Antiferromagnetic spin-1 bosons on the honeycomb lattice at filling 1/2

Each site of the infinite honeycomb lattice holds any number of spin-1 bosons, with Cartesian components a, b, c, total number n and total spin S. A site has 3 neighbours.
H = −Σ_⟨ij⟩ K_ij + Σ u_i, with K_ij = a_i†a_j + b_i†b_j + c_i†c_j + h.c. and u = (3/2)n(n − 1) + ¾(S² − 2n).
Bound e, the lowest energy per site at mean density ⟨n⟩ = 1/2.

Bounds and percentage ranges are rounded outwards (lower ends down, upper ends up). Gaps and other percentages come from the printed numbers.

Anderson's bound writes H as a sum of overlapping cluster Hamiltonians h, each at least its lowest level. A chemical potential handles the density: replacing u by v = u + 3n shifts e by 1.5. Each h conserves N = Σ n, so small N can be diagonalized (levels at or near the minimum are rounded down, to certified floors). For the tail of large N, h is bounded by a sum of one-site floors, since ±K_ij ≤ n_i + n_j, and S² ≥ 0 gives u ≥ −3n + (3/2)n².
A bond has h = −K₁₂ + (1/3)(v₁ + v₂). For N = 0…3 the lowest levels are 0, −0.0001, −0.0001, 0.812. For whole n the floor is 0.5n² − n ≥ 0.6n − 1.2 on each end, so h ≥ 0.6N − 2.4, which is at least 0 from N = 4 on. So e ≥ −1.5 + 3/2 × (−0.0001) ≥ −1.501.

Trial states bound e from above. The best Gutzwiller product of one-site states that was found has probabilities P(0), P(1), … ≈ 0.570, 0.363, 0.063, 0.004, <0.001, … with a condensate amplitude of 0.69. From its unrounded amplitudes, on-site energy 0.131 and hopping −1.408 give e ≤ −1.277. Products of clusters of 2 sites, holding 1/3 of the bonds, give −1.286.

In the table, a cluster's bonds first have equal weights within a class, each with its share of its ends. Then each u, n and bond gets its own weight. The chemical potential is optimized for every entry. Sectors up to the listed N are certified one by one, on symmetric states, which hold the lowest level by Perron–Frobenius. A star is all the bonds at one site. Gaps from the reweighted bounds to −1.286 are relative to T = 1.41, the size of the hopping energy in the cluster product.
clusters | sites | N ≤ | states in the largest sector | e ≥ (equal) | e ≥ (reweighted) | gap | seconds
bonds | 2 | 11 | 2184 | −1.501 | −1.501 | 15% | 0.3
pairs of adjacent bonds | 3 | 7 | 3312 | −1.501 | −1.501 | 15% | 0.3
stars | 4 | 8 | 14472 | −1.501 | −1.501 | 15% | 1

At the optimum the 2-site cluster has N = 0 and 2 with weights 0.50 and 0.50 (other N have weight under 0.01), and P(n) ≈ 0.625, 0.250, 0.125, <0.001, …, against 0.569, 0.365, 0.063, 0.003, <0.001, … in the cluster product. Thus −1.501 ≤ e ≤ −1.286, and the Gutzwiller bound is too high by 0.63% to 16% of T.

With the hopping scaled by s, using reweighted bonds:
s | e ≥ | Gutzwiller e ≤
1/4 | −0.376 | −0.279
1/2 | −0.751 | −0.594
3/4 | −1.126 | −0.929
5/4 | −1.876 | −1.632
3/2 | −2.251 | −1.992
2 | −3.001 | −2.721
As e is concave in s, the true hopping energy at s = 1 is at least (−3.001 + 1.286)/1 = −1.715 and at most (−1.286 + 0.376)/0.75 < −1.213.